Bazley's matrices for the lowest S state of two particles of masses 3 and 1 around a charge 2

In the continuum, with a fixed nucleus, in units of 1/2 bohr and 4 hartree,
H = p₁²/6 + p₂²/2 − 1/r₁ − 1/r₂ + 1/(2r₁₂).
Bound E, the bottom of the spectrum with L = 0 and even parity.

Final and intermediate bounds are rounded outwards (lower ones down, upper ones up), with their coefficients rounded in the safe direction. Gaps come from the printed bounds.

1. No repulsion. The lowest S levels Eₖ are −2 (1s1s), −13/8 (1s2s), −14/9 (1s3s) and −49/32 (1s4s), with the continuum at −3/2, so E ≥ −2. The radial functions, before normalizing, are
1s of particle 1: e^(−3r); 1s of particle 2: e^(−r); 2s of particle 2: (2 − r)e^(−r/2); 3s of particle 2: (27 − 18r + 2r²)e^(−r/3).

2. The matrix B of r₁₂. With x < y the two radii, r₁₂'s Legendre series contains (x²/(3y) + y)P₀. Call the radial integrals Dₖ. For example, particle 1's 1s cloud, spherically averaged, lies at a mean distance r + 1/(9r) − (1/(9r) + 1/6)e^(−6r) from a point at radius r.
B₁₁ = D₀ = 205/128
B₁₂ = D₀ ≈ −0.538737
B₂₂ = D₀ ≈ 6.02663
B₁₃ = D₀ ≈ −0.233340
B₂₃ = D₀ ≈ −1.84372
B₃₃ = D₀ ≈ 13.5120

3. Projecting the repulsion. On any span of these states, 1/(2r₁₂) ≥ B⁻¹/2 by Cauchy–Schwarz, while states outside it keep at least the next bare level. With 1s1s alone, B₁₁ ≤ 1.6016 gives E ≥ min(−2 + 1/(2·1.6016), −13/8) = −3379/2002 ≥ −1.6879.
For more states, let M = 2B + diag(1/(Eₖ − e)). By Sylvester's law of inertia, the projected operator has as many levels below e as there are Eₖ < e, less the number of M's negative pivots. Each M below comes from the rounded B, and its pivots have the same signs with the exact B.
With 1s2s added, at e = −1.6839, above one bare level, M ≈ [0.03957, −1.077474; −1.077474, 29.03119] has pivots 0.040, −0.31. So E ≥ −1.6839.
With 1s3s added, at e = −1.6829, above one bare level, M ≈ [0.04955, −1.077474, −0.466680; −1.077474, 29.32442, −3.68744; −0.466680, −3.68744, 34.8767] has pivots 0.050, 5.89, −1.99. So E ≥ −1.6829.
Likewise, at e = −1.5382, above three bare levels, M ≈ [1.03769, −1.077474, −0.466680; −1.077474, 0.53252, −3.68744; −0.466680, −3.68744, −30.5944] has pivots 1.04, −0.59, −1.12, so the second S level is at least −1.5382.

4. A trial state. Couple the orbitals e^(−5r) (s) and e^(−r) (s), which have ⟨p²⟩ = 25 and 1, and ⟨1/r⟩ = 5 and 1.
The first has the potential 1/r − (1/r + 5)e^(−10r), which over the second's radial density 4r²e^(−2r) gives F⁰ ≈ 1 − 0.0277778 − 0.0231481 = 0.9490741.
Multiplying the exponents by t gives ⟨H⟩ ≤ 4.666667t² − 5.525462t, whose minimum at t ≈ 0.5920 proves E ≤ −1.6355.

Result: −1.6829 ≤ E ≤ −1.6355. Relative to the trial energy's rise above step 1, 0.3645, the gaps are 14.4% (one state), 13.3% (two states) and 13.0% (three states). A large basis gives −1.6404 (uncertified), 0.0425 above the lower bound and 0.0049 below the upper. Removing the outer particle within this sector takes between 0.542 and 0.732 hartrees.